Consistent marginals for the spin-(3/2, ½) Heisenberg bond-alternating chain with three-site exchange

Each cell n ∈ ℤ has spins aₙ and bₙ of lengths 3/2 and ½ (ħ = 1), and

H = Σₙ [aₙ·bₙ + 0.5 bₙ·aₙ₊₁ − 0.25 {bₙ·aₙ₊₁, aₙ₊₁·bₙ₊₁}],

where braces are an anticommutator. Bound the ground-state energy per cell, e, by requiring a cluster's density matrix to look translation invariant.

Gaps and percentages come from the printed, rounded numbers, unless stated otherwise.

On the consecutive sites a₁, b₁, a₂, b₂, a₃ (written a₁…a₃), sharing each term equally among its copies gives

K = (1/2) (a₁·b₁ + a₂·b₂) + (1/4) (b₁·a₂ + b₂·a₃) − (1/4) {b₁·a₂, a₂·b₂},

whose translates add up to H. The lowest sectors of K begin at −1.942 for total spin 3/2 (13 multiplets), −2.017 for 5/2 (12) and −2.0993 for 7/2 (8). So e ≥ −2.100 (bounds are verified and rounded outwards). Averaged over translations, the true state has the same reduced density matrix (marginal) on a₁b₁a₂ and a₂b₂a₃, and minimizing ⟨K⟩ under that condition raises the bound to −1.983. To see what matters, each row below requires one more operator to have the same mean on all its copies in the cluster. Each was picked for its gain and simplicity, from up to 13 tried at that step. Any last rows that gained almost nothing are left out.

operator | copies' means in the previous optimal density matrix | e ≥ | part of the full gain so far | lost if only this row is dropped (from unrounded values)
aₙ·bₙ | −0.81, −1.22 | −1.995 | 90% | under 0.1%
{aₙ·aₙ₊₁, aₙ₊₁·bₙ} (anticommutator) | −4.03, −4.28 | −1.991 | 93% | 7%
bₙ·aₙ₊₁ | −0.898, −0.869 | −1.987 | 97% | 3%
aₙ·aₙ₊₁ | 2.030, 2.053 | −1.986 | 97% | 0.7%

The multipliers of these conditions add terms that cancel between translates. Rounded, they give the certificate

K′ = 0.38 a₁·b₁ + 0.62 a₂·b₂ − 0.26 b₁·a₂ + 0.76 b₂·a₃ − 0.25 {b₁·a₂, a₂·b₂} + 0.04 {a₁·a₂, a₂·b₁} − 0.04 {a₂·a₃, a₃·b₂} − 0.06 a₁·a₂ + 0.06 a₂·a₃.

The lowest sectors of K′ begin at −1.926 for total spin ½, −1.898 for 3/2, −1.979 for 5/2 and −1.987 for 7/2. So e ≥ −1.987. The last row's −1.986 uses the multipliers before rounding, and the full −1.983 uses all the conditions, in separate certificates.

Matrix-product states of bond dimension χ give e ≤ −1.9624 (χ = 2), −1.96631 (χ = 4) and −1.96644 (χ = 8 to 32). The best product state found has −1.40625, so the correlation energy is about 0.56019. The table's three lower bounds impose no condition, equal means for the terms of H, and equal marginals. The gap from the third to −1.96644 is given relative to the correlation energy.

best cluster tried of each length | states | no condition | terms of H | marginals | gap | time
b₁a₂b₂ | 16 | −2.65625 | −2.65625 | −2.65625 | 123% | 0.04 s
a₁…b₂ | 64 | −2.271 | −2.012 | −2.012 | 8.1% | 0.07 s
a₁…a₃ | 256 | −2.100 | −1.995 | −1.983 | 3.0% | 0.1 s
b₁…a₄ | 512 | −2.166 | −1.983 | −1.9687 | 0.40% | 0.2 s
a₁…a₄ | 2048 | −2.016 | −1.978 | −1.96702 | 0.10% | 0.7 s
a₁…b₄ | 4096 | −2.052 | −1.9748 | −1.96688 | 0.079% | 2 s

Hence −1.96688 ≤ e ≤ −1.96644. The lower bound comes from the marginals on a₁…b₄, by a separate certificate that is not printed. On a₁…b₄, operators outside H close 95% of the gap left at −1.9748.

uncertified mean | optimum on 5 spins | on 8 | trial state
aₙ·bₙ | −1.060 | −1.071 | −1.071
bₙ·aₙ₊₁ | −0.880 | −0.870 | −0.869
{bₙ·aₙ₊₁, aₙ₊₁·bₙ₊₁} | 1.928 | 1.843 | 1.841
{aₙ·aₙ₊₁, aₙ₊₁·bₙ} | −4.036 | −3.997 | −3.991
aₙ·aₙ₊₁ | 2.050 | 2.031 | 2.027

With coefficient g on O = {bₙ·aₙ₊₁, aₙ₊₁·bₙ₊₁}, equal marginals within a₁…a₄ and freshly optimized trial states with χ ≤ 16 give:

g | e ≥ | e ≤ | product state | gap | ⟨O⟩ at the optimum | in the trial state
−0.125 | −1.74037 | −1.74000 | −1.26563 | 0.078% | 1.775 | 1.775
−0.25 | −1.96702 | −1.96644 | −1.40625 | 0.10% | 1.844 | 1.841
−0.375 | −2.2003 | −2.1991 | −1.5469 | 0.18% | 1.884 | 1.879
−0.5 | −2.4376 | −2.4355 | −1.6875 | 0.28% | 1.911 | 1.902
−0.75 | −2.9196 | −2.9148 | −1.9688 | 0.51% | 1.942 | 1.929